Shooting with a truncated series for a quadratic-plus-sextic potential in two dimensions

(a) A particle in two dimensions has H = −∇² + V with V = r⁶/4 + r² (ħ²/2m = 1). E₀ is its lowest energy with angular momentum ℓ = 1. Enclose E₀ with a few terms of a Taylor series.
(b) As in (a), with V = r⁶/4 + 2r².
(c) As in (a), with V = r⁶/4 + 9r².

Bounds are rounded outwards (lower ones down, upper ones up). Gaps and percentages come from the rounded numbers as printed.

(a) Writing ψ = re^(iθ)f(r) makes f a radial function in 4 dimensions, with ∇²f = f″ + 3f′/r and weight r³.

Solve (H − E)Pφ = 0 by a series P = Σcₙrⁿ with c₀ = 1, and cut it off, leaving (H − E)Pφ = Rφ. If P > 0 and R ≥ 0, Barta's inequality gives E₀ ≥ E. If R ≤ 0 up to a first zero of P, then Pφ cut off there is a trial state, and E₀ ≤ E.

With E = 16/3 and φ = e^(−5r²/4), n(n + 2)cₙ = (5n − 16/3)cₙ₋₂ − (21/4)cₙ₋₄ + (1/4)cₙ₋₈. So c₂ = (14/3)/8 = 7/12 and c₄ = (77/9 − 21/4)/24 = 119/864. Stopping there,
  P = 119r⁴/864 + 7r²/12 + 1 > 0
  R = 119r¹⁰/3456 + 7r⁸/48 − 545r⁶/1152 + 217r⁴/648 = r⁴(r² − 1)²(119r²/3456 + 263/1728) + (1/16)r⁴(r² − 13/8)² + 1463r⁴/82944 ≥ 0
so E₀ ≥ 16/3 > 5.33.

With E = 6 and φ = e^(−3r²/4), n(n + 2)cₙ = (3n − 6)cₙ₋₂ − (5/4)cₙ₋₄ + (1/4)cₙ₋₈. So c₂ = 0/8 = 0 and c₄ = (−5/4)/24 = −5/96. Stopping there,
  P(3) = 1 − 135/32 < 0
  −R = 5r¹⁰/384 − 121r⁶/384 + 5r⁴/8 = r⁴(r² − 3)²(5r²/384 + 1/16) + (1/64)r⁴(r² − 2)² + r⁶/192 ≥ 0 up to r = 3
so E₀ ≤ 6.

So 5.33 ≤ E₀ ≤ 6.00, a gap of 12% of the height above the bottom of the well. Numerically (uncertified) E₀ ≈ 5.627. On the same scale the lower bound misses it by 5.3%, and the upper by 6.6%.

(b) With E = 19/3 and φ = e^(−5r²/4), n(n + 2)cₙ = (5n − 19/3)cₙ₋₂ − (17/4)cₙ₋₄ + (1/4)cₙ₋₈. So c₂ = (11/3)/8 = 11/24 and c₄ = (451/72 − 17/4)/24 = 145/1728. Stopping there,
  P = 145r⁴/1728 + 11r²/24 + 1 > 0
  R = 145r¹⁰/6912 + 11r⁸/96 − 737r⁶/6912 + 197r⁴/5184 = r⁴(r² − 1/2)²(145r²/6912 + 937/6912) + 655r⁶/27648 + 341r⁴/82944 ≥ 0
so E₀ ≥ 19/3 > 6.33.

With E = 7 and φ = e^(−r²/2), n(n + 2)cₙ = (2n − 7)cₙ₋₂ + cₙ₋₄ + (1/4)cₙ₋₈. So c₂ = (−3)/8 = −3/8 and c₄ = (−3/8 + 1)/24 = 5/192. Stopping there,
  P(2) = 1 − 3/2 + 5/12 < 0
  −R = −5r¹⁰/768 + 3r⁸/32 − 53r⁶/192 + 47r⁴/192 = r⁴(r² − 2)²(35/576 − 5r²/768) + (1/144)r⁴(r² − 1/2)² ≥ 0 up to r = 2
so E₀ ≤ 7.

So 6.33 ≤ E₀ ≤ 7.00, a gap of 10% of the height above the bottom of the well. Numerically (uncertified) E₀ ≈ 6.686. On the same scale the lower bound misses it by 5.3%, and the upper by 4.7%.

(c) With E = 12 and φ = e^(−3r²/2), n(n + 2)cₙ = (6n − 12)cₙ₋₂ + (1/4)cₙ₋₈. So c₂ = 0/8 = 0 and c₄ = 0/24 = 0. Stopping there,
  P = 1 > 0
  R = r⁶/4 ≥ 0
so E₀ ≥ 12.

With E = 37/3 and φ = e^(−3r²/2), n(n + 2)cₙ = (6n − 37/3)cₙ₋₂ + (1/4)cₙ₋₈. So c₂ = (−1/3)/8 = −1/24, c₄ = (−35/72)/24 = −35/1728 and c₆ = (−2485/5184)/48 = −2485/248832. Stopping there,
  P(3) = 1 − 3/8 − 105/64 − 7455/1024 < 0
  −R = 2485r¹²/995328 + 35r¹⁰/6912 + r⁸/96 + 79271r⁶/746496 ≥ 0 up to r = 3
so E₀ ≤ 37/3 < 12.34.

So 12.00 ≤ E₀ ≤ 12.34, a gap of 2.8% of the height above the bottom of the well. Numerically (uncertified) E₀ ≈ 12.202. On the same scale the lower bound misses it by 1.7%, and the upper by 1.1%.